Testing six moments of three qubits

X, Y, Z are Pauli matrices. Does any state have these means?
  (a) ⟨X₁Z₂⟩ = −0.4, ⟨X₁Z₃⟩ = −0.4, ⟨X₂Z₃⟩ = −0.2, ⟨Y₁Y₂⟩ = 0.8, ⟨Z₁X₂⟩ = 0.1, ⟨Z₂Z₃⟩ = −0.3
  (b) ⟨X₁Z₂⟩ = −0.6, ⟨X₁Z₃⟩ = −1, ⟨X₂Z₃⟩ = −0.9, ⟨Y₁Y₂⟩ = 0.1, ⟨Z₁X₂⟩ = −0.1, ⟨Z₂Z₃⟩ = 0.6
  (c) ⟨X₁Z₂⟩ = 0.1, ⟨X₁Z₃⟩ = −0.7, ⟨X₂Z₃⟩ = −0.2, ⟨Y₁Y₂⟩ = −0.8, ⟨Z₁X₂⟩ = 0.2, ⟨Z₂Z₃⟩ = 0.2
  (d) ⟨X₁Z₂⟩ = −0.7, ⟨X₁Z₃⟩ = −0.4, ⟨X₂Z₃⟩ = −0.1, ⟨Y₁Y₂⟩ = −0.3, ⟨Z₁X₂⟩ = −0.6, ⟨Z₂Z₃⟩ = 0.2

(a) For A = x₁ + x₂·X₁Z₂ + x₃·Y₁Y₂ + x₄·X₂Z₃ + x₅·Z₂Z₃ with real x, every state has ⟨A†A⟩ = xᵀMx ≥ 0. Here Mᵢⱼ is the real part of ⟨Oᵢ†Oⱼ⟩, for the operators O in A:
  M₁₁ = 1; M₁₂ = ⟨X₁Z₂⟩; M₁₃ = ⟨Y₁Y₂⟩; M₁₄ = ⟨X₂Z₃⟩; M₁₅ = ⟨Z₂Z₃⟩
  M₂₂ = 1; M₂₃ = ⟨Z₁X₂⟩; M₂₄ = 0; M₂₅ = ⟨X₁Z₃⟩
  M₃₃ = 1; M₃₄ = 0; M₃₅ = 0
  M₄₄ = 1; M₄₅ = 0
  M₅₅ = 1
With the given numbers, M = [[1, −0.4, 0.8, −0.2, −0.3], [−0.4, 1, 0.1, 0, −0.4], [0.8, 0.1, 1, 0, 0], [−0.2, 0, 0, 1, 0], [−0.3, −0.4, 0, 0, 1]]. No principal 2 × 2 minor is negative. Completing squares,
  10xᵀMx = (2/5)(−x₁ + 5x₄)² + (1/10)(8x₁ + x₂ + 10x₃)² + (1/10)(−3x₁ − 4x₂ + 10x₅)² + (1/230)(23x₁ − 60x₂)² − (1691/230)x₂².

The squared forms are independent, so a negative coefficient makes xᵀMx negative for some x, and no state has these means. For example, A = 2 + X₁Z₂ − 2Y₁Y₂ + Z₂Z₃ demands 10 + 4⟨X₁Z₂⟩ − 8⟨Y₁Y₂⟩ + 4⟨Z₂Z₃⟩ − 4⟨Z₁X₂⟩ + 2⟨X₁Z₃⟩ ≥ 0, but 10 + 4·(−0.4) − 8·0.8 + 4·(−0.3) − 4·0.1 + 2·(−0.4) = −0.4.

(b) With the given numbers, M = [[1, −0.6, 0.1, −0.9, 0.6], [−0.6, 1, −0.1, 0, −1], [0.1, −0.1, 1, 0, 0], [−0.9, 0, 0, 1, 0], [0.6, −1, 0, 0, 1]]. Completing squares,
  10xᵀMx = (1/10)(−9x₁ + 10x₄)² + (2/5)(3x₁ − 5x₂ + 5x₅)² + (1/10)(x₁ − x₂ + 10x₃)² − (1/10)(−x₁ + x₂)² − (17/10)x₁².

No state has these means: A = 2 + 2X₂Z₃ − Z₂Z₃ demands 9 + 8⟨X₂Z₃⟩ − 4⟨Z₂Z₃⟩ ≥ 0, but 9 + 8·(−0.9) − 4·0.6 = −0.6.

(c) With the given numbers, M = [[1, 0.1, −0.8, −0.2, 0.2], [0.1, 1, 0.2, 0, −0.7], [−0.8, 0.2, 1, 0, 0], [−0.2, 0, 0, 1, 0], [0.2, −0.7, 0, 0, 1]]. Completing squares,
  10xᵀMx = (2/5)(−x₁ + 5x₄)² + (2/5)(−4x₁ + x₂ + 5x₃)² + (1/10)(2x₁ − 7x₂ + 10x₅)² + (2/35)(7x₁ + 10x₂)² − (71/70)x₂².

No state has these means: A = 3 − 2X₁Z₂ + 3Y₁Y₂ + X₂Z₃ − 2Z₂Z₃ demands 27 − 12⟨X₁Z₂⟩ + 18⟨Y₁Y₂⟩ + 6⟨X₂Z₃⟩ − 12⟨Z₂Z₃⟩ − 12⟨Z₁X₂⟩ + 8⟨X₁Z₃⟩ ≥ 0, but 27 − 12·0.1 + 18·(−0.8) + 6·(−0.2) − 12·0.2 − 12·0.2 + 8·(−0.7) = −0.2.

(d) With the given numbers, M = [[1, −0.7, −0.3, −0.1, 0.2], [−0.7, 1, −0.6, 0, −0.4], [−0.3, −0.6, 1, 0, 0], [−0.1, 0, 0, 1, 0], [0.2, −0.4, 0, 0, 1]]. Completing squares,
  10xᵀMx = (1/10)(−x₁ + 10x₄)² + (2/5)(x₁ − 2x₂ + 5x₅)² + (1/10)(−3x₁ − 6x₂ + 10x₃)² + (8/15)(−5x₁ + 3x₂)² − (71/15)x₁².

No state has these means: A = 1 + X₁Z₂ + Y₁Y₂ demands 3 + 2⟨X₁Z₂⟩ + 2⟨Y₁Y₂⟩ + 2⟨Z₁X₂⟩ ≥ 0, but 3 + 2·(−0.7) + 2·(−0.3) + 2·(−0.6) = −0.2.